Raising a lower bound a few operators at a time: 4 electrons in 4 orbitals of NiH(NH₃)⁺ with its Ni–N bond stretched to 3.40 Å, with one electron removed

NiH(NH₃)⁺, linear at the metal, with its Ni–N bond stretched from 1.97 to 3.40 Å. Its heavy atoms lie along y. Bond lengths in Å: Ni–H2 1.52. We keep 4 electrons in 4 localized RHF/def2-SVP orbitals, and freeze the other 34. Filled in the mean field: 1 = dyz(Ni), 2 = σ(Ni–H2). Empty: 3 = sd(Ni), 4 = σ*(Ni–H2).

Let a_p and b_p remove an up and a down electron from orbital p, and E_pq = a_p†a_q + b_p†b_q. Then H = Σ h_pq E_pq + ½ Σ (pq|rs) (E_pq E_rs − δ_qr E_ps) is defined by these rounded integrals, with h_pq = h_qp and (pq|rs) = (qp|rs) = (rs|pq). Any others are set to zero. That can drop small repulsion integrals, apart from their mean field, which we add to h. With that and the rounding, this H is only a model of the active space. Energies are in millihartree.
h11 = −2845, h22 = −2096, h33 = −2267, h44 = −1803, h23 = 315, h24 = −170, h34 = 566
(11|11) = 1026, (11|22) = 442, (11|33) = 706, (11|44) = 536, (22|22) = 543, (22|33) = 374, (22|44) = 413, (33|33) = 566, (33|44) = 436, (44|44) = 419
(12|12) = 9, (13|13) = 17, (14|14) = 11, (23|23) = 34, (24|24) = 109, (34|34) = 98
(11|23) = −138, (11|24) = 132, (11|34) = −248, (22|23) = −45, (22|24) = −87, (22|34) = −69, (33|23) = −91, (33|24) = 92, (33|34) = −165, (44|23) = −64, (44|24) = 2, (44|34) = −104
(12|13) = −5, (12|14) = 7, (13|14) = −9, (23|24) = −22, (23|34) = 55, (24|34) = −47

Here we take one electron away, and keep the same orbitals and geometry.

E₀ is the lowest energy of this finite-basis H for N↑ = 2 up and N↓ = 1 down electrons. Write u_p = a_p†a_p and d_p = b_p†b_p for the occupations. ⟨H⟩ is linear in the moments, the expectation values of normal-ordered products, which make up the reduced density matrices (RDMs). As H is real, we can take the state to be real, so that a product and its adjoint have the same moment. Minimizing ⟨H⟩ over all values of the moments that meet a chosen set of necessary conditions is a semidefinite program, and gives a lower bound (the variational 2-RDM method, or bootstrap).

The N-representability conditions that we impose are:
- Sum rules: ⟨(N↑ − 2)X⟩ = ⟨(N↓ − 1)X⟩ = 0, where X is 1, a_p†a_q or b_p†b_q.
- Box bounds: a product of occupations has a moment between 0 and 1, and any other moment is within ±0.5.
- ⟨A†A⟩ ≥ 0 for each single operator A that is a product of one or two creators or annihilators.
- The square O†O has ⟨O†O⟩ ≥ 0 for every real combination O of the operators in a chosen basis, so that their moment matrix ⟨A†B⟩ is positive semidefinite. It has a block for each way of changing N↑ and N↓: a†a (with b†b and 1), a†b, b†a, aa, ba, bb, a†a†, a†b†, b†b†, a, b, a† and b†. Complete blocks give the P (pair), Q (hole pair) and G (particle–hole) conditions.

This H is small enough to diagonalize, so we do that first. To make a trial state, we take the main kets of the exact lowest state, and optimize and round their amplitudes. This trial state, which we don't normalize, gives an upper bound. In its kets, pq creates the singlet pair a_p†b_q† + a_q†b_p†, pp creates a_p†b_p†, and a lone p creates a_p†.
ψ = 100|22 1⟩ − 94|23 1⟩ + 49|24 1⟩ − 23|44 1⟩ − 20|13 2⟩ + 17|34 1⟩ + 15|14 2⟩ + 8|33 1⟩ + 5|13 4⟩
Its energy is U ≈ −5981.997. The orbitals hold 1.00, 1.30, 0.52 and 0.18 electrons. By the gap we mean U minus the lower bound, and by a gain or loss a rise or fall of the lower bound. We also solve with complete blocks beforehand, and use that bound and E₀ to judge our progress and decide when to stop.

We start with the operators that come nearest to annihilating ψ, those whose ⟨A†A⟩ in ψ is under 0.1 times its average over all states with this number and spin:
Block a†a: a1†a2, a1†a3, a1†a4, d1, b2†b1, b3†b1, b4†b1
Block a†b: a1†b2, a1†b3, a1†b4, a2†b1, a2†b3, a3†b1
Block b†a: b2†a3, b2†a4
Block aa: a3a2, a4a2, a4a3
Block ba: b1a1, b3a3, b4a3, b1a4, b3a4
Block a†a†: a1†a2†, a1†a3†, a1†a4†
Block a†b†: a1†b1†, a1†b2†, a1†b3†, a1†b4†, a2†b2†
Block b: b1
Block a†: a1†
The bound is then −8747.

At each step we look for single operators or small groups that would rule out the current minimizer, and shortlist them, mainly by cheap estimates that use ψ. We try each candidate by solving again, and keep the one that raises the bound most per operator. Those that we show or work through are picked afterwards: the winner, and a sample that favours large gains and violations. Choices are made before rounding, and ties or very near ties are broken arbitrarily. Gains, losses and computed bounds follow from the rounded gaps, so a very small gain or loss shows as zero. Moments, matrix entries, weights and other diagnostics are each rounded from unrounded values, so they can disagree in the last digits, or show as zero when small. Numbers are computed in floating point unless they are called proved. Proved bounds are rounded outwards, and the windows between them come from the printed numbers. By the minimizer we mean the optimal moments, taken near their analytic centre if they aren't unique.

The dual solution is a certificate: it writes ⟨H⟩ as the bound plus nonnegative terms, such as weighted squares. A term's slack is its value in ψ, so the slacks add up to the gap and show where the bound, or ψ, falls short. In a tight certificate, an operator's square can therefore have a large weight only if the operator nearly annihilates ψ. A certificate's split into squares isn't unique, so squares that we quote in different places can come from different splits.

Step 1. The gap is 2765. We try 51 candidates, and show 15.
Slack in each block or other part of the certificate, leaving out any that rounds to zero: box bounds 2568, single operators 191, a†a 2, a†b 1, ba 3.
Terms with most slack, taking at most one from each block: 428(0.5 + ⟨b3†b4⟩) has 176; 288(0.5 − ⟨d1a3†a4⟩) has 147; 446(0.5 + ⟨a3†a4⟩) has 144.
(a) The minimizer has ⟨d1⟩ = 1.00 (0.02 in ψ) and ⟨d1b2†b3⟩ = 0.5 (0.00 in ψ; coefficient −266 in ⟨H⟩, counting every term with this moment). For A = b1†b2†, B = b1†b3† and C = b1†b4†,
⟨A†A⟩ = 1 − ⟨d1⟩ − ⟨d2⟩ + ⟨d1d2⟩ = 0.00
⟨A†B⟩ = −⟨b2†b3⟩ + ⟨d1b2†b3⟩ = 1, ⟨B†B⟩ = 1 − ⟨d1⟩ − ⟨d3⟩ + ⟨d1d3⟩ = 0.00
⟨A†C⟩ = −⟨b2†b4⟩ + ⟨d1b2†b4⟩ = −1.00, ⟨B†C⟩ = −⟨b3†b4⟩ + ⟨d1b3†b4⟩ = 1, ⟨C†C⟩ = 1 − ⟨d1⟩ − ⟨d4⟩ + ⟨d1d4⟩ = 0.00
So O = A − B + C has ⟨O†O⟩ = −6.0, against 1.2 in ψ.
Adding b1†b2†, b1†b3† and b1†b4† would constrain ⟨b3†b4⟩, ⟨d1b3†b4⟩, ⟨d1b2†b3⟩, ⟨d1b2†b4⟩ and ⟨b2†b3⟩, whose box-bound terms have slack 176 + 96 + 58 + 44 + 42 = 416. They gain 544.
(b) The minimizer has ⟨a2†b4†b3a4⟩ = 0.5 (0.01 in ψ; coefficient −94 in ⟨H⟩), ⟨d3⟩ = 0.00, ⟨d4⟩ = 0.00, ⟨u2d3⟩ = 0.00 and ⟨u4d4⟩ = 0. For O = a2†b3 + a4†b4,
⟨O†O⟩ = [⟨d3⟩ − ⟨u2d3⟩] + [⟨d4⟩ − ⟨u4d4⟩] − 2⟨a2†b4†b3a4⟩ = 0.00 + 0.00 − 1.00 = −1.00, against 0.03 in ψ.
Adding a4†b4 would constrain ⟨a2†b4†b3a4⟩, whose box-bound term has slack 46. It gains 47.
(c) The minimizer has ⟨a3†b4†b2a4⟩ = 0.5 (0.03 in ψ; coefficient −94 in ⟨H⟩), ⟨u3d4⟩ = 0.00 and ⟨u4d2⟩ = 0. For O = b4a3 − b2a4,
⟨O†O⟩ = ⟨u3d4⟩ + ⟨u4d2⟩ − 2⟨a3†b4†b2a4⟩ = 0.00 + 0.00 − 1.00 = −1.00, against 0.03 in ψ.
Adding b2a4 would constrain ⟨a3†b3†b2a4⟩, ⟨a3†b4†b2a4⟩ and ⟨u4b2†b3⟩, whose box-bound terms have slack 56 + 44 + 28 = 128. It gains 130.
Gains from other candidates: a2†a4 → 53; a3†a4 and b4†b3 → 282; a4†a3 → 20; b2†b4 → 74; a4†b2 → 22; b1†a1 → 12; b4†a3 → 81; b4†a4 → 81; b3a2 and b2a3 → 326; b3a2, b2a3 and b4a4 → 663; b4a2 → 129; b4a4 → 243.
We keep b4a4, which takes a pair from σ*(Ni–H2).

Step 2. The gap is 2522. We try 50 candidates, and show 14.
(a) The minimizer has ⟨d4a2†a3⟩ = −0.5 (0.02 in ψ; coefficient −128 in ⟨H⟩), ⟨u2d4⟩ = 0 and ⟨u3d4⟩ = 0.00. For O = b4a2 + b4a3,
⟨O†O⟩ = ⟨u2d4⟩ + ⟨u3d4⟩ + 2⟨d4a2†a3⟩ = 0.00 + 0.00 − 1.00 = −1.00, against 0.09 in ψ.
Adding b4a2 would constrain ⟨a2†b4†b3a3⟩, ⟨a2†b4†b3a4⟩, ⟨d4a2†a4⟩ and ⟨d4a2†a3⟩, whose box-bound terms have slack 56 + 46 + 45 + 28 = 175. It gains 172.
(b) The minimizer has ⟨a3†b2†b4a4⟩ = 0.5 (0.07 in ψ; coefficient −94 in ⟨H⟩), ⟨u3⟩ = 0.02 (0.33 in ψ), ⟨u4⟩ = 0.00 and ⟨u4d2⟩ = 0. For O = b2†a4 + b4†a3,
⟨O†O⟩ = [⟨u4⟩ − ⟨u4d2⟩] + [⟨u3⟩ − ⟨u3d4⟩] − 2⟨a3†b2†b4a4⟩ = 0.00 + 0.02 − 1.00 = −0.98, against 0.20 in ψ.
Adding b4†a3 would constrain ⟨u3b2†b4⟩ and ⟨a3†b2†b4a4⟩, whose box-bound terms have slack 48 + 40 = 88. It gains 82.
(c) The minimizer has ⟨u3b2†b4⟩ = −0.5 (−0.05 in ψ; coefficient 184 in ⟨H⟩) and ⟨u3d2⟩ = 0.00 (0.30 in ψ). For O = b2a3 + b4a3,
⟨O†O⟩ = ⟨u3d2⟩ + ⟨u3d4⟩ + 2⟨u3b2†b4⟩ = 0.00 + 0.00 − 1.00 = −1.00, against 0.20 in ψ.
Adding b2a3 would constrain ⟨a3†b2†b3a4⟩, ⟨u3b2†b4⟩ and ⟨a3†b2†b4a4⟩, whose box-bound terms have slack 51 + 48 + 40 = 139. It gains 219.
Gains from other candidates: a2†a4, d2 and b4†b3 → 417; b1†b3 → 31; b2†b3 → 61; b3†b2 → 61; b4†b2 → 53; b2a2 → 187; b3a2 and b2a3 → 420; b2a4 → 165; a2†b1† → 21; a3†b4† → 15; b1†b2†, b1†b3† and b1†b4† → 543.
We keep b2a3, which takes a pair from σ(Ni–H2) and sd(Ni).

Step 3. The gap is 2303. We try 48 candidates, and show 14.
(a) The minimizer has ⟨d1⟩ = 1.00 (0.02 in ψ) and ⟨d1b2†b3⟩ = 0.5 (0.00 in ψ; coefficient −266 in ⟨H⟩). For A = b1†b2†, B = b1†b3† and C = b1†b4†,
⟨A†A⟩ = 1 − ⟨d1⟩ − ⟨d2⟩ + ⟨d1d2⟩ = 0.00
⟨A†B⟩ = −⟨b2†b3⟩ + ⟨d1b2†b3⟩ = 1, ⟨B†B⟩ = 1 − ⟨d1⟩ − ⟨d3⟩ + ⟨d1d3⟩ = 0.00
⟨A†C⟩ = −⟨b2†b4⟩ + ⟨d1b2†b4⟩ = −1, ⟨B†C⟩ = −⟨b3†b4⟩ + ⟨d1b3†b4⟩ = 1, ⟨C†C⟩ = 1 − ⟨d1⟩ − ⟨d4⟩ + ⟨d1d4⟩ = 0.00
So O = A − B + C has ⟨O†O⟩ = −6.0, against 1.2 in ψ.
Adding b1†b2†, b1†b3† and b1†b4† would constrain ⟨b3†b4⟩, ⟨d1b3†b4⟩, ⟨d1b2†b3⟩, ⟨b2†b3⟩ and 2 more, whose box-bound terms have slack 204 + 96 + 58 + 55 + 78 = 491. They gain 534.
(b) The minimizer has ⟨d2a3†a4⟩ = −0.5 (−0.16 in ψ; coefficient −138 in ⟨H⟩), ⟨u3d2⟩ = 0.00 (0.30 in ψ) and ⟨u4d2⟩ = 0. For O = b2a3 + b2a4,
⟨O†O⟩ = ⟨u3d2⟩ + ⟨u4d2⟩ + 2⟨d2a3†a4⟩ = 0.00 + 0.00 − 1.00 = −1.00, against 0.07 in ψ.
Adding b2a4 would constrain ⟨d2a3†a4⟩, ⟨a3†b3†b2a4⟩ and ⟨a3†b4†b2a4⟩, whose box-bound terms have slack 123 + 56 + 44 = 223. It gains 359.
(c) The minimizer has ⟨a2†b3†b2a3⟩ = −0.5 (0.24 in ψ; coefficient 68 in ⟨H⟩) and ⟨u2d3⟩ = 0.00. For O = b3a2 + b2a3,
⟨O†O⟩ = ⟨u2d3⟩ + ⟨u3d2⟩ + 2⟨a2†b3†b2a3⟩ = 0.00 + 0.00 − 1.00 = −1.00, against 1.0 in ψ.
Adding b3a2 would constrain ⟨a2†b3†b4a3⟩, ⟨a2†b3†b2a3⟩, ⟨d3a2†a4⟩ and ⟨a2†b3†b4a4⟩, whose box-bound terms have slack 50 + 50 + 44 + 42 = 186. It gains 201.
Gains from other candidates: a2†a4 and b4†b2 → 228; b2†b4 → 72; a3†b3 → 18; a3†b4 → 55; b3†a2 → 39; b4†a4 → 46; b2a2 → 233; b4a2 → 194; a3†b4† → 15; a4†b4† → 49; b3 and b4 → 201.
We keep b2a4, which takes a pair from σ(Ni–H2) and σ*(Ni–H2). The operator b2a4 + 0.6 b2a3 takes an electron from the combination of orbitals φ4 + 0.6φ3 (where φ_p is orbital p), which holds only 0.014 up electrons. So its square averages to only 0.0019 in ψ, against 0.081 for b2a4 alone. The new certificate has b2a4 in the square of b2a4 + 0.59 b2a3 + 0.13 b3a3 − 0.11 b4a3 + …, with weight 436, and its cross terms with b2a4 supply all of the coefficient 110 of ⟨a3†b3†b2a4⟩ in ⟨H⟩.

Step 4. The gap is 1944. We try 49 candidates, and show 11.
Slack by part: box bounds 1829, single operators 108, a†b 1, b†a 2, ba 4.
(a) The minimizer has ⟨a2†b2†b4a3⟩ = 0.5 (0.06 in ψ; coefficient −44 in ⟨H⟩), ⟨u2d2⟩ = 0 (0.34 in ψ) and ⟨u3d4⟩ = 0.00. For O = b2a2 − b4a3,
⟨O†O⟩ = ⟨u2d2⟩ + ⟨u3d4⟩ − 2⟨a2†b2†b4a3⟩ = 0.00 + 0.00 − 1.00 = −1.00, against 0.23 in ψ.
Adding b2a2 would constrain ⟨a2†b2†b4a4⟩, ⟨d2a2†a4⟩, ⟨a2†b2†b3a3⟩, ⟨a2†b2†b3a4⟩ and 2 more, whose box-bound terms have slack 92 + 88 + 36 + 20 + 36 = 272. It gains 350.
(b) The minimizer has ⟨a2†b4†b3a3⟩ = −0.5 (0.01 in ψ; coefficient 110 in ⟨H⟩), ⟨d3⟩ = 0.00, ⟨d4⟩ = 0.00 and ⟨u2d3⟩ = 0.00. For O = a2†b3 − a3†b4,
⟨O†O⟩ = [⟨d3⟩ − ⟨u2d3⟩] + [⟨d4⟩ − ⟨u3d4⟩] + 2⟨a2†b4†b3a3⟩ = 0.00 + 0.00 − 1.00 = −1.00, against 0.08 in ψ.
Adding a3†b4 would constrain ⟨a2†b4†b3a3⟩, whose box-bound term has slack 56. It gains 55.
Gains from other candidates: a2†a4, b2†b4 and b3†b4 → 484; b1†b4 → 26; d3 and b3†b4 → 295; b4†a2 → 8; b4a1 → 11; b4a2 → 302; a2†b1† and a3†b1† → 112; a3†b1† → 28; b1†b2†, b1†b3† and b1†b4† → 421.
We keep b2a2, which takes a pair from σ(Ni–H2).

In tables, O combines the new operators, and perhaps some already in the basis, so that its square has a negative average at the minimizer.

Step 5. The gap is 1594. We try 47 candidates, and show 7.
Terms with most slack: 319(0.5 + ⟨u2b3†b4⟩) has 132; 218(0.5 + ⟨a2†b4†b2a4⟩) has 121; 250(0.5 − ⟨u2b2†b4⟩) has 96.
The off-diagonal moments that lower the minimizer's energy most, relative to ψ, are ⟨b3†b4⟩ = −0.5 (−0.09 in ψ; coefficient 1132 in ⟨H⟩), ⟨d1b3†b4⟩ = 0.5 (0.00 in ψ; coefficient −478 in ⟨H⟩), ⟨b2†b3⟩ = −0.5 (−0.26 in ψ; coefficient 630 in ⟨H⟩) and ⟨u1a2†a4⟩ = −0.5 (0.11 in ψ; coefficient 250 in ⟨H⟩).
The minimizer has ⟨d1b2†b3⟩ = 0.5 (0.00 in ψ; coefficient −266 in ⟨H⟩), ⟨d3⟩ = 0.00 (0.19 in ψ), ⟨d1⟩ = 0.50 and ⟨d2d3⟩ = 0. For O = b2†b3 − 0.6 d1,
⟨O†O⟩ = [⟨d3⟩ − ⟨d2d3⟩] + 0.36⟨d1⟩ − 1.2⟨d1b2†b3⟩ = 0.00 + 0.18 − 0.60 = −0.42, against 0.20 in ψ.
Adding b2†b3 would constrain ⟨d1b2†b3⟩, whose box-bound term has slack 60. It gains 75.
Other candidates:
add | O | ⟨O†O⟩ | in ψ | gain
a2†b4, a3†b4, a4†b4 | a2†b4 − 0.7 a3†b4 + 0.7 a4†b4 | −1.4 | 0.13 | 216
a4†b3 | a2†b3 − a4†b3 | −1.0 | 0.13 | 47
b1a2 | b1a4 + 0.6 b1a2 | −0.40 | 0.012 | 13
b3a2 | b3a2 + b3a4 | −1.0 | 0.13 | 334
b4a2 | b4a2 + b3a3 | −1.0 | 0.06 | 458
b1†b2†, b1†b3†, b1†b4† | b1†b2† − 0.9 b1†b3† + 0.8 b1†b4† | −3.8 | 0.85 | 335
We keep b4a2, which takes a pair from σ(Ni–H2) and σ*(Ni–H2). To see why b4a2 and b2a2 go together, note that b4a2|24 1⟩ = b2a2|22 1⟩ and b4a2|14 2⟩ = −b2a2|22 1⟩. In ψ, |24 1⟩, |14 2⟩ and |22 1⟩ have amplitudes 49, 15 and 100, so they cancel in b4a2 − 0.34 b2a2. Its square averages to 0 in ψ, against 0.039 for b4a2 alone. The new certificate has b4a2 in the square of b4a2 − 0.48 b2a2 + 0.4 b2a4 − 0.33 b4a4 + …, with weight 274, and its cross terms with b4a2 supply all of the coefficient 218 of ⟨a2†b4†b2a4⟩ in ⟨H⟩.

Step 6. The gap is 1136. We try 46 candidates, and show 10.
Terms with most slack: 344(0.5 + ⟨u2b3†b4⟩) has 143; 197(0.5 − ⟨d1b3†b4⟩) has 98.
(a) The minimizer has ⟨a2†b3†b4a4⟩ = 0.5 (0.06 in ψ; coefficient −94 in ⟨H⟩), ⟨u2b3†b4⟩ = −0.5 (−0.09 in ψ; coefficient −138 in ⟨H⟩), ⟨u2d3⟩ = 0, ⟨u2d4⟩ = 0.02, ⟨u4d4⟩ = 0.04 and ⟨d4a2†a4⟩ = 0.03. For O = b3a2 + 0.7 b4a2 − 0.7 b4a4,
⟨O†O⟩ = ⟨u2d3⟩ + 0.49⟨u2d4⟩ + 0.49⟨u4d4⟩ + 1.4⟨u2b3†b4⟩ − 1.4⟨a2†b3†b4a4⟩ − 0.98⟨d4a2†a4⟩ = 0.00 + 0.01 + 0.02 − 0.70 − 0.70 − 0.03 = −1.40, against 0.04 in ψ.
Adding b3a2 would constrain ⟨u2b3†b4⟩, ⟨a2†b3†b4a3⟩, ⟨a2†b3†b2a3⟩, ⟨u2b2†b3⟩ and 2 more, whose box-bound terms have slack 143 + 50 + 50 + 48 + 69 = 360. It gains 533.
(b) The minimizer has ⟨a2†a4⟩ = −0.5 (0.11 in ψ; coefficient −340 in ⟨H⟩), ⟨u2⟩ = 0.63, ⟨u4⟩ = 0.28, ⟨u2d2⟩ = 0.12, ⟨u4d2⟩ = 0.17 and ⟨d2a2†a4⟩ = 0.14. For O = b2†a4 + 0.7 b2†a2,
⟨O†O⟩ = [⟨u4⟩ − ⟨u4d2⟩] + 0.49[⟨u2⟩ − ⟨u2d2⟩] + 1.4[⟨a2†a4⟩ − ⟨d2a2†a4⟩] = 0.11 + 0.25 − 0.90 = −0.54, against 0.068 in ψ.
Adding b2†a2 would constrain ⟨a2†a4⟩ and ⟨a2†a3⟩, whose box-bound terms have slack 49 + 33 = 82. It gains 66.
Gains from other candidates: b1†b2 → 8; b3†b4 → 108; a3†b3 → 37; a4†b1 → 44; b4a1 → 11; b3b1 and b4b1 → 204; a3†b1† → 21; a4†b1† → 14.
We keep b3a2, which takes a pair from σ(Ni–H2) and sd(Ni). The operator b3a2 + 1.9 b4a2 takes an electron from the combination of orbitals φ3 + 1.9φ4, which holds only 0.020 down electrons. So its square averages to only 0.0030 in ψ, against 0.19 for b3a2 alone. The new certificate has b3a2 in the square of b3a2 + 0.66 b4a2 + 0.34 b2a2 + 0.15 b4a3 + …, with weight 378, and its cross terms with b3a2 supply all of the coefficient 110 of ⟨a2†b3†b4a3⟩ in ⟨H⟩.

Step 7. The gap is 603. We try 51 candidates, and show 12.
Terms with most slack: 118(0.5 + ⟨a2†a4⟩) has 71; 128(0.5 + ⟨d1b2†b4⟩) has 64.
(a) The minimizer has ⟨a2†a4⟩ = −0.5 (0.11 in ψ; coefficient −340 in ⟨H⟩), ⟨u2⟩ = 0.95 (0.58 in ψ), ⟨u4⟩ = 0.25, ⟨d2⟩ = 0.32, ⟨u2d2⟩ = 0.29, ⟨u4d2⟩ = 0.08 and ⟨d2a2†a4⟩ = 0.15. For O = a2†b2† − 0.7 a4†b2†,
⟨O†O⟩ = [1 − ⟨u2⟩ − ⟨d2⟩ + ⟨u2d2⟩] + 0.49[1 − ⟨u4⟩ − ⟨d2⟩ + ⟨u4d2⟩] − 1.4[⟨d2a2†a4⟩ − ⟨a2†a4⟩] = 0.02 + 0.25 − 0.91 = −0.64, against 0.074 in ψ.
Adding a4†b2† would constrain ⟨a2†a4⟩, whose box-bound term has slack 71. It gains 72.
(b) The minimizer has ⟨a1†b3†b1a4⟩ = 0.5 (0.04 in ψ; coefficient −18 in ⟨H⟩), ⟨d3⟩ = 0.10, ⟨u1u4⟩ = 0 and ⟨d1d3⟩ = 0. For O = b1†b3 − 0.9 a1†a4,
⟨O†O⟩ = [⟨d3⟩ − ⟨d1d3⟩] + 0.81[⟨u4⟩ − ⟨u1u4⟩] − 1.8⟨a1†b3†b1a4⟩ = 0.10 + 0.20 − 0.90 = −0.60, against 0.13 in ψ.
Adding b1†b3 would constrain ⟨a1†b3†b1a3⟩, ⟨a1†b3†b1a4⟩ and ⟨a1†b3†b1a2⟩, whose box-bound terms have slack 15 + 8 + 5 = 28. It gains 18. The new minimizer satisfies this square mainly by moving ⟨a1†b3†b1a4⟩ from 0.5 to 0.18.
(c) The minimizer has ⟨d4b2†b3⟩ = −0.5 (0.00 in ψ; coefficient −34 in ⟨H⟩), ⟨d1b2†b4⟩ = −0.5 (0.00 in ψ; coefficient 250 in ⟨H⟩), ⟨d1b3†b4⟩ = 0.5 (0.00 in ψ; coefficient −478 in ⟨H⟩), ⟨d1⟩ = 0.50, ⟨d4⟩ = 0.08, ⟨d2d4⟩ = 0 and ⟨d3d4⟩ = 0. For O = b2†b4 − b3†b4 + 0.8 d1,
⟨O†O⟩ = [⟨d4⟩ − ⟨d2d4⟩] + [⟨d4⟩ − ⟨d3d4⟩] + 0.64⟨d1⟩ + 2⟨d4b2†b3⟩ + 1.6⟨d1b2†b4⟩ − 1.6⟨d1b3†b4⟩ = 0.08 + 0.08 + 0.32 − 1.00 − 0.80 − 0.80 = −2.12, against 0.15 in ψ.
Adding b2†b4 and b3†b4 would constrain ⟨d1b2†b4⟩, ⟨d1b3†b4⟩ and ⟨d4b2†b3⟩, whose box-bound terms have slack 64 + 57 + 14 = 135. They gain 263, and separately they gain 65 and 100.
Gains from other candidates: b2†b3 and b4†b3 → 239; b2†b4 → 65; b2†a2 → 68; b4a1 → 11; b2b1 and b4b1 → 141; b3b2, b4b2 and b4b3 → 315; a2†b1† → 15; a2†b1† and a3†b1† → 48; a2†b4† → 31.
We keep b2†b4 and b3†b4. The new certificate has b2†b4 in the square of b3†b4 − 0.78 d1 − 0.47 b2†b4, with weight 245, and its cross terms with b2†b4 supply 178 of the coefficient 250 of ⟨d1b2†b4⟩ in ⟨H⟩.

Step 8. The gap is 340. We try 50 candidates, and show 9.
Terms with most slack: 103(0.5 + ⟨a2†a4⟩) has 62; 84(0.5 + ⟨u1b2†b4⟩) has 44.
(a) The minimizer has ⟨d1a2†a4⟩ = −0.5 (0.00 in ψ; coefficient 264 in ⟨H⟩), ⟨u2u4⟩ = 0.29 (0.01 in ψ), ⟨u4⟩ = 0.29 and ⟨d1⟩ = 0.19. For O = a2†a4 + 0.8 d1,
⟨O†O⟩ = [⟨u4⟩ − ⟨u2u4⟩] + 0.64⟨d1⟩ + 1.6⟨d1a2†a4⟩ = 0.00 + 0.12 − 0.80 = −0.68, against 0.11 in ψ.
Adding a2†a4 would constrain ⟨d1a2†a4⟩, whose box-bound term has slack 25. It gains 94.
(b) The minimizer has ⟨u2d1⟩ = 0.19 and ⟨u4d1⟩ = 0. For O = a2†b1 − 0.8 a4†b1,
⟨O†O⟩ = [⟨d1⟩ − ⟨u2d1⟩] + 0.64[⟨d1⟩ − ⟨u4d1⟩] + 1.6⟨d1a2†a4⟩ = 0.00 + 0.12 − 0.80 = −0.68, against 0.004 in ψ.
Adding a4†b1 would constrain ⟨d1a2†a4⟩, whose box-bound term has slack 25. It gains 65.
Gains from other candidates: a2†a1 → 19; a2†a3 → 6; a3†a1 → 19; b1†b2 → 5; b1†b4 → 15; b2†a2 → 79; a4†b2† → 80.
We keep a2†a4, which moves an electron from σ*(Ni–H2) to σ(Ni–H2).

Step 9. The gap is 246.3. We try 50 candidates, and show 15.
Slack by part: box bounds 158, single operators 25, a†a 34, a†b 1, b†a 2, ba 26.
(a) The minimizer has ⟨u1b2†b4⟩ = −0.5 (0.02 in ψ; coefficient 264 in ⟨H⟩), ⟨u1⟩ = 0.16 (0.98 in ψ), ⟨b3†b4⟩ = −0.40 (−0.09 in ψ; coefficient 1132 in ⟨H⟩), ⟨d3⟩ = 0.23, ⟨d4⟩ = 0.18, ⟨d2d3⟩ = 0, ⟨d2d4⟩ = 0, ⟨u1b2†b3⟩ = −0.5 and ⟨d2b3†b4⟩ = −0.13. For O = u1 + 0.8 b2†b3 + 0.8 b2†b4,
⟨O†O⟩ = ⟨u1⟩ + 0.64[⟨d3⟩ − ⟨d2d3⟩] + 0.64[⟨d4⟩ − ⟨d2d4⟩] + 1.6⟨u1b2†b3⟩ + 1.6⟨u1b2†b4⟩ + 1.28[⟨b3†b4⟩ − ⟨d2b3†b4⟩] = 0.16 + 0.15 + 0.12 − 0.80 − 0.80 − 0.35 = −1.52, against 0.66 in ψ.
Adding u1 and b2†b3 would constrain ⟨u1b2†b4⟩, ⟨u1b3†b4⟩ and ⟨u1b2†b3⟩, whose box-bound terms have slack 36 + 20 + 12 = 68. They gain 71.7, and separately they gain 43.3 and 7.6.
(b) The minimizer has ⟨a1†b2†b1a2⟩ = −0.5 (0.09 in ψ; coefficient 18 in ⟨H⟩), ⟨a1†b2†b1a3⟩ = 0.5 (0.06 in ψ; coefficient −10 in ⟨H⟩), ⟨d1⟩ = 0.18, ⟨u1u2⟩ = 0.16, ⟨u1u3⟩ = 0, ⟨d1d2⟩ = 0 and ⟨u1a2†a3⟩ = −0.5. For O = a2†a1 − 0.9 a3†a1 + 0.9 b2†b1,
⟨O†O⟩ = [⟨u1⟩ − ⟨u1u2⟩] + 0.81[⟨u1⟩ − ⟨u1u3⟩] + 0.81[⟨d1⟩ − ⟨d1d2⟩] + 1.8⟨u1a2†a3⟩ + 1.8⟨a1†b2†b1a2⟩ − 1.62⟨a1†b2†b1a3⟩ = 0.00 + 0.13 + 0.15 − 0.90 − 0.90 − 0.81 = −2.33, against 0.46 in ψ.
Adding a2†a1 and a3†a1 would constrain ⟨a1†b3†b1a3⟩, ⟨a1†b2†b1a2⟩, ⟨a1†b4†b1a3⟩, ⟨a1†b4†b1a2⟩ and 3 more, whose box-bound terms have slack 15 + 11 + 9 + 7 + 12 = 54. They gain 57.5, and separately they gain 19.6 and 20.2.
(c) The minimizer has ⟨u2⟩ = 0.95 (0.58 in ψ), ⟨b2†b4⟩ = −0.24 (0.02 in ψ; coefficient −340 in ⟨H⟩), ⟨u2b2†b4⟩ = 0.23 (0.12 in ψ; coefficient −174 in ⟨H⟩), ⟨d2⟩ = 0.41, ⟨u2d2⟩ = 0.36 and ⟨u2d4⟩ = 0.18. For O = a2†b2† − a2†b4†,
⟨O†O⟩ = [1 − ⟨u2⟩ − ⟨d2⟩ + ⟨u2d2⟩] + [1 − ⟨u2⟩ − ⟨d4⟩ + ⟨u2d4⟩] − 2[⟨u2b2†b4⟩ − ⟨b2†b4⟩] = 0.00 + 0.05 − 0.94 = −0.89, against 0.24 in ψ.
Adding a2†b4† gains 47.2.
Gains from other candidates: u1 → 43.3; a2†a1 → 19.6; a2†a3 → 11.4; u3 → 4.4; a3†a4 → 9.8; d3 → 42.0; a1†b1 → 5.0; a2†b4 → 21.4; a4†b1 → 2.4; b2a1 and b4a1 → 51.0; a2†b1† → 16.9; a4†b1† → 7.8.
We keep a2†b4†, which puts a pair into σ(Ni–H2) and σ*(Ni–H2).

Step 10. The gap is 199.1. We try 50 candidates, and show 12.
(a) The minimizer has ⟨a1†b2†b1a2⟩ = −0.5 (0.09 in ψ; coefficient 18 in ⟨H⟩), ⟨u1⟩ = 0.42 (0.98 in ψ), ⟨a1†b2†b1a3⟩ = 0.5 (0.06 in ψ; coefficient −10 in ⟨H⟩), ⟨d1⟩ = 0.36, ⟨u1u2⟩ = 0.42, ⟨u1u3⟩ = 0, ⟨d1d2⟩ = 0 and ⟨u1a2†a3⟩ = −0.5. For O = a2†a1 − 0.8 a3†a1 + 0.8 b2†b1,
⟨O†O⟩ = [⟨u1⟩ − ⟨u1u2⟩] + 0.64[⟨u1⟩ − ⟨u1u3⟩] + 0.64[⟨d1⟩ − ⟨d1d2⟩] + 1.6⟨u1a2†a3⟩ + 1.6⟨a1†b2†b1a2⟩ − 1.28⟨a1†b2†b1a3⟩ = 0.00 + 0.27 + 0.23 − 0.80 − 0.80 − 0.64 = −1.74, against 0.41 in ψ.
Adding a2†a1 and a3†a1 would constrain ⟨a1†b3†b1a3⟩, ⟨a1†b2†b1a2⟩, ⟨a1†b4†b1a3⟩, ⟨a1†b4†b1a2⟩ and 3 more, whose box-bound terms have slack 15 + 11 + 9 + 7 + 12 = 54. They gain 54.0, and separately they gain 18.9 and 10.1.
(b) The minimizer has ⟨b3†b4⟩ = −0.39 (−0.09 in ψ; coefficient 1132 in ⟨H⟩), ⟨d3⟩ = 0.19, ⟨d4⟩ = 0.12 and ⟨d3d4⟩ = 0. For O = b3†b4 + 0.9 d3,
⟨O†O⟩ = [⟨d4⟩ − ⟨d3d4⟩] + 0.81⟨d3⟩ + 1.8⟨b3†b4⟩ = 0.12 + 0.15 − 0.70 = −0.43, against 0.061 in ψ.
Adding d3 gains 45.5.
Gains from other candidates: u1 → 35.4; a2†a1 → 18.9; u2 → 17.2; a2†b4 → 34.6; a4†b1 → 3.5; b4a1 → 10.8; b1a3 → 21.4; a2†b1† and a3†b1† → 43.8; a3†b2† → 15.9; a4†b4† → 5.3.
We keep d3, which counts the down electrons in sd(Ni). Note that b3†b4|24 1⟩ = d3|23 1⟩ and b3†b4|14 2⟩ = −d3|23 1⟩. In ψ, |24 1⟩, |14 2⟩ and |23 1⟩ have amplitudes 49, 15 and −94, so they cancel in b3†b4 + 0.36 d3. Its square averages to 0.027 in ψ, against 0.067 for b3†b4 alone. The new certificate has d3 in the square of b3†b4 − 0.56 d1 − 0.39 a2†a4 + 0.25 d3 + …, with weight 322.

Step 11. The gap is 153.6. We try 50 candidates, and show 15.
Slack by part: box bounds 87, single operators 6, a†a 26, a†b 1, b†a 2, ba 21, a†b† 11.
(a) The minimizer has ⟨a1†b4†b1a2⟩ = −0.5 (−0.02 in ψ; coefficient 14 in ⟨H⟩) and ⟨a1†b4†b1a3⟩ = 0.5 (0.03 in ψ; coefficient −18 in ⟨H⟩). For A = b1†b4, B = a1†a2 and C = a1†a3,
⟨A†A⟩ = ⟨d4⟩ − ⟨d1d4⟩ = 0.14
⟨A†B⟩ = ⟨a1†b4†b1a2⟩ = −0.5, ⟨B†B⟩ = ⟨u2⟩ − ⟨u1u2⟩ = 0.29
⟨A†C⟩ = ⟨a1†b4†b1a3⟩ = 0.5, ⟨B†C⟩ = ⟨a2†a3⟩ − ⟨u1a2†a3⟩ = 0.06, ⟨C†C⟩ = ⟨u3⟩ − ⟨u1u3⟩ = 0.52
So O = A + 0.7B − 0.5C has ⟨O†O⟩ = −0.83, against 0.023 in ψ.
Adding b1†b4 would constrain ⟨a1†b4†b1a4⟩, ⟨a1†b4†b1a3⟩ and ⟨a1†b4†b1a2⟩, whose box-bound terms have slack 11 + 9 + 7 = 27. It gains 18.3.
(b) The minimizer has ⟨a3†a4⟩ = −0.37 (−0.18 in ψ; coefficient 1132 in ⟨H⟩), ⟨u2u3⟩ = 0.27 (0.01 in ψ), ⟨d3a2†a3⟩ = −0.14 (−0.02 in ψ; coefficient −182 in ⟨H⟩), ⟨u3⟩ = 0.61, ⟨u4⟩ = 0.26, ⟨d3⟩ = 0.18, ⟨u2u4⟩ = 0.02, ⟨u2a3†a4⟩ = −0.06 and ⟨d3a2†a4⟩ = −0.11. For O = a2†a4 + 0.9 a2†a3 + 0.8 d3,
⟨O†O⟩ = [⟨u4⟩ − ⟨u2u4⟩] + 0.81[⟨u3⟩ − ⟨u2u3⟩] + 0.64⟨d3⟩ + 1.8[⟨a3†a4⟩ − ⟨u2a3†a4⟩] + 1.6⟨d3a2†a4⟩ + 1.44⟨d3a2†a3⟩ = 0.24 + 0.28 + 0.12 − 0.56 − 0.18 − 0.20 = −0.30, against 0.11 in ψ.
Adding a2†a3 gains 27.0.
(c) The minimizer has ⟨b3†b4⟩ = −0.120 (−0.090 in ψ; coefficient 1132 in ⟨H⟩), ⟨d3⟩ = 0.179 (0.192 in ψ), ⟨u2b3†b4⟩ = −0.073 (−0.085 in ψ; coefficient −138 in ⟨H⟩), ⟨d4⟩ = 0.14, ⟨u2d3⟩ = 0.179 and ⟨u2d4⟩ = 0.03. For O = a2†b3 + 0.4 a2†b4,
⟨O†O⟩ = [⟨d3⟩ − ⟨u2d3⟩] + 0.16[⟨d4⟩ − ⟨u2d4⟩] + 0.8[⟨b3†b4⟩ − ⟨u2b3†b4⟩] = 0.000 + 0.018 − 0.038 = −0.020, against 0.0077 in ψ.
Adding a2†b4 gains 0.9.
Gains from other candidates: a2†a1 → 16.6; a2†a1 and a3†a1 → 49.6; a2†a1, a3†a1 and a4†a1 → 65.1; a4†a1 → 14.9; a4†a2 → 22.2; b1†b3 → 17.8; a4†b2 → 4.7; b4†a3 → 3.8; b3a1 → 8.8; b4a1 → 9.8; a2†b1† and a3†b1† → 39.3; a4†b2† → 16.2.
We keep a2†a3, which moves an electron from sd(Ni) to σ(Ni–H2). The operator a2†a3 + 1.8 a2†a4 takes an electron from the combination of orbitals φ3 + 1.8φ4, which holds only 0.013 up electrons. So its square averages to only 0.055 in ψ, against 0.31 for a2†a3 alone. The new certificate has a2†a3 in the square of a2†a4 + 0.53 d3 + 0.53 a2†a3 + 0.43 d1 + …, with weight 150.

Step 12. The gap is 126.6. We try 51 candidates, and show 9.
add | O | ⟨O†O⟩ | in ψ | gain
a2†a1, a3†a1 | a2†a1 − a3†a1 + b2†b1 | −2.1 | 0.52 | 37.2
a2†a1, a3†a1, a4†a1 | b2†b1 − 0.9 a3†a1 + 0.8 a2†a1 + 0.4 a4†a1 | −2.0 | 0.30 | 51.5
b1†b3 | b1†b3 − 0.9 a1†a4 | −0.63 | 0.13 | 19.2
a2†b2 | a2†b3 + 0.6 a2†b2 | −0.19 | 0.14 | 10.0
b4a1 | b1a4 + 0.9 b4a1 | −0.83 | 0.037 | 9.9
a2†b1† | a2†b1† + 0.7 a1†b2† + 0.6 a1†b4† | −0.57 | 0.53 | 10.1
a2†b1†, a3†b1† | a2†b1† − a3†b1† + 0.8 a1†b2† + 0.8 a1†b4† | −2.6 | 0.44 | 37.3
a2†b1†, a3†b1†, a4†b1† | a3†b1† − 0.9 a1†b2† − 0.9 a1†b4† − 0.9 a2†b1† − 0.7 a4†b1† | −3.9 | 0.37 | 53.9
a2†b3† | a2†b2† − 0.5 a2†b3† − 0.4 a2†b4† | −0.13 | 0.12 | 8.3
We keep b1†b3, which moves an electron from sd(Ni) to dyz(Ni).

Step 13. The gap is 107.4. We try 51 candidates, and show 9.
Slack by part: box bounds 55, single operators 3, a†a 26, a†b 1, ba 12, a†b† 10.
Terms with most slack: the square of b3†b4 − 0.61 d1 − 0.44 a2†a4 − 0.37 b2†b4 + … with weight 318 has 18; the square of b4a4 + 0.73 b2a2 − 0.63 b4a2 − 0.23 b3a2 + … with weight 163 has 12.
add | O | ⟨O†O⟩ | in ψ | gain
a2†a1 | a2†a1 + 0.8 b2†b1 | −0.51 | 0.57 | 11.4
a2†a1, a3†a1 | a2†a1 − 0.9 a3†a1 + 0.9 b2†b1 | −1.9 | 0.46 | 32.6
a3†a4 | a3†a4 + 0.7 d1 + 0.6 a2†a4 | −0.23 | 0.15 | 13.4
a4†a3 | a4†a3 + 0.9 a2†a3 + 0.9 a2†a4 + 0.9 d1 − 0.9 b2†b4 | −0.27 | 0.40 | 2.5
b1†b2, b1†b4 | a1†a4 + 0.8 b1†b4 + 0.6 b1†b2 | −1.0 | 0.23 | 45.4
b1†b4 | b1†b4 + 0.9 a1†a4 | −0.59 | 0.048 | 22.6
a2†b2 | a2†b3 + 0.7 a2†b2 | −0.21 | 0.19 | 11.2
b4a1 | b4a1 + b1a4 | −1.0 | 0.05 | 10.5
a2†b1†, a3†b1† | a2†b1† + 0.9 a1†b2† − 0.9 a3†b1† | −1.3 | 0.46 | 26.6
We keep b1†b2 and b1†b4. The new certificate has b1†b2 in the square of b1†b3 + 0.9 b1†b2 + 0.65 b1†b4 + 0.2 a1†a2 + …, with weight 50, and its cross terms with b1†b2 supply −90 of the coefficient −266 of ⟨d1b2†b3⟩ in ⟨H⟩.

If a square averages to −v at the minimizer, forcing it up to zero should raise the bound by about kv²/2, where k is its stiffness. A new operator often gains more than that, since it allows other squares too. One extra solve gives the stiffness of every square: 1/k = gᵀ(∇²Φ)⁻¹g, where g is the gradient of that average with respect to the independent moments, and Φ = −μ Σ log det is the interior-point solver's barrier, summed over the blocks and scalar inequalities, at the central path's point with μ = gap/200. These estimates can be a poor guide, so we leave them out at steps where box bounds account for much of the gap.

Step 14. The gap is 62.0. We try 50 candidates, and show 6.
Slack by part: box bounds 4, single operators 9, a†a 35, a†b 1, ba 9, a†b† 4.
add | lowest eigenvector of the enlarged matrix | eigenvalue −v | eigenvector's square in ψ | k | kv²/2 | gain
u1 | 0.6 u1 + 0.5 a2†a4 + 0.5 a2†a3 − 0.1 b2†b4 + … | −0.35 | 0.27 | 160 | 10 | 10.5
u2 | 0.6 a2†a3 − 0.5 d1 + 0.4 b3†b4 + 0.4 u2 + … | −0.10 | 0.024 | 2100 | 11 | 12.9
b4†b3 | 0.7 a2†a4 − 0.4 b4†b3 + 0.4 d1 − 0.3 b3†b4 + … | −0.084 | 0.053 | 3600 | 13 | 15.4
b2†a2 | 0.8 b2†a4 + 0.5 b2†a3 + 0.3 b2†a2 | −0.020 | 0.0035 | 3800 | 0.8 | 0.8
b2b1, b4b1 | 0.7 b2b1 + 0.7 b4b1 | −0.11 | 0 | 3700 | 22 | 9.3
a2†b1† | 0.9 a2†b1† + 0.4 a1†b2† − 0.3 a1†b3† + 0.2 a1†b4† | −0.12 | 0.36 | 150 | 1.1 | 0.8
We keep b4†b3, which moves an electron from sd(Ni) to σ*(Ni–H2). The new certificate has b4†b3 in the square of a2†a4 + 0.54 d1 + 0.48 a2†a3 − 0.38 b4†b3 + …, with weight 171.

Steps 15 to 23, showing only what we keep:
step | gap | add | O | ⟨O†O⟩ | in ψ | gain
15 | 46.6 | u2 | a2†a3 + 0.5 u2 − 0.4 d1 + 0.4 b4†b3 | −0.11 | 0.10 | 10.4
16 | 36.2 | a4†a2 | b2†b4 − 0.7 b3†b4 + 0.6 d1 − 0.4 u2 + 0.4 a4†a2 | −0.10 | 0.047 | 16.5
17 | 19.73 | b3†b2 | d3 + b3†b4 + 0.5 b3†b2 | −0.090 | 0.026 | 5.70
18 | 14.03 | a4†a3 | a2†a3 + 0.9 a2†a4 + 0.8 a4†a3 + 0.5 a4†a2 + 0.4 u2 | −0.10 | 0.11 | 3.63
19 | 10.40 | u4 | a4†a3 + 0.9 u4 + 0.3 a4†a2 | −0.060 | 0.017 | 2.74
20 | 7.66 | a3†a4 | b2†b4 − 0.4 a3†a4 + 0.4 d3 − 0.3 u2 − 0.26 a4†a3 | −0.0069 | 0.010 | 2.85
21 | 4.81 | a1†b1, a2†b2, a3†b3 | a1†b1 − 0.7 a2†b2 − 0.7 a3†b3 | −0.33 | 0.12 | 3.77
22 | 1.043 | a4†b3 | a1†b1 − 0.9 a3†b3 − 0.6 a2†b2 + 0.5 a4†b3 | −0.059 | 0.0084 | 0.664
23 | 0.379 | 1 | b2†b4 + 0.8 a2†a3 + 0.4 a3†a4 + 0.4 b4†b3 − 0.3 d3 + 0.4 | −0.0039 | 0.0029 | 0.248

With 27 operators added, the bound is −5982.128 and the gap is 0.131. We stop here, because little is left to gain in this way.

To judge what completing one block would gain, we can add up kv²/2 over the negative eigenvectors that it would have at the last minimizer:
block | lowest eigenvalue | Σ kv²/2 | gain
a†a | −0.0039 | 0.10 | 0.102
a†b | −0.018 | 0.11 | 0.117
b†a | −0.00024 | 0.008 | 0.007
aa | −0.00028 | 0.006 | 0.019
ba | −0.0015 | 0.039 | 0.051
bb | −0.00067 | 0.015 | 0.031
a†a† | −0.00028 | 0.006 | 0.019
a†b† | −0.0029 | 0.058 | 0.075
b†b† | 0.024 | 0 | 0.000
Completing every block, which gives all of P, Q and G, would leave a gap of 0.012. Adding the T1 and T2 conditions as well, ⟨O†O + OO†⟩ ≥ 0 for every cubic O, would leave 0.012.

A cheaper search takes the candidate with the highest score per operator at each step, without trying the others. Let −v be the lowest eigenvalue that the candidate's block would have at the minimizer, and s the average in ψ of that eigenvector's square. From the same start, each score picks up to 13 operators, and stops sooner if it finds no candidate that fits. These are its picks, and the gap after each:
By the violation v: b2a4 → 2635; b2a2 → 2425; b4a2 → 2062; b3a2 → 1851; b2a3 → 1278; b4a4 → 603; a2†b1† → 588; a3†b1† → 555; a4†b1† → 525; b1†b3 and b1†b4 → 333; b1†b2 → 254.9; a4†b2† → 184.0.
By the relative violation v/(v + s): b4a4 → 2522; a4†b1 → 2456; b1†b4 → 2429; b1†b3 → 2014; a4†b4 → 1967; b3a2 → 1782; b4a2 → 1660; b2a2 → 1329; b2a4 → 899; b2a3 → 351; b1a3 → 347; b1a2 → 342; a2†b4 → 274.8.
By their product v²/(v + s): b1†b4 → 2738; b1†b3 → 2323; b1†b2 → 2006; a2†b4† → 1924; b2a2 → 1849; b2a4 → 1626; b4a2 → 1372; b2a3 → 1115; b4a4 → 609; b3a2 → 294.7; b2†b3 and b2†b4 → 188.0; a4†b1 → 137.2.
The search above left 107.4 after 13 operators.

The sum-of-squares certificate for the conditions that we chose, rounded to rational numbers and verified in exact arithmetic, proves E₀ ≥ −5982.129. These are some of its main squares:
weight | operator | slack
356 | b2a4 + 0.46 b2a3 − 0.32 b4a4 + 0.23 b3a4 + … | 0.0004
228 | b2†b4 − 0.77 u2 + 0.68 d1 − 0.46 b3†b4 + … | 0.005
189 | b2a2 + 0.61 b2a3 + 0.46 b3a2 − 0.24 b4a3 + … | 0.0002
127 | d3 + 0.76 b3†b4 + 0.38 d1 + 0.34 a2†a4 + … | 0.012
95 | a2†a4 + 0.49 u4 − 0.43 b3†b4 + 0.42 a4†a3 + … | 0.005
50 | u4 + 0.84 a4†a3 + 0.72 b3†b4 + 0.72 a2†a3 + … | 0.009
The operator b2a3 + 1.8 b2a4 takes an electron from the combination of orbitals φ3 + 1.8φ4, which holds only 0.013 up electrons. So its square averages to only 0.0011 in ψ, against 0.30 for b2a3 alone.

With the trial state, we have proved −5982.129 ≤ E₀ ≤ −5981.997, a window of 0.132. Our earlier diagonalization gave E₀ ≈ −5982.009, so the lower bound is off by 0.120 and the upper by 0.012.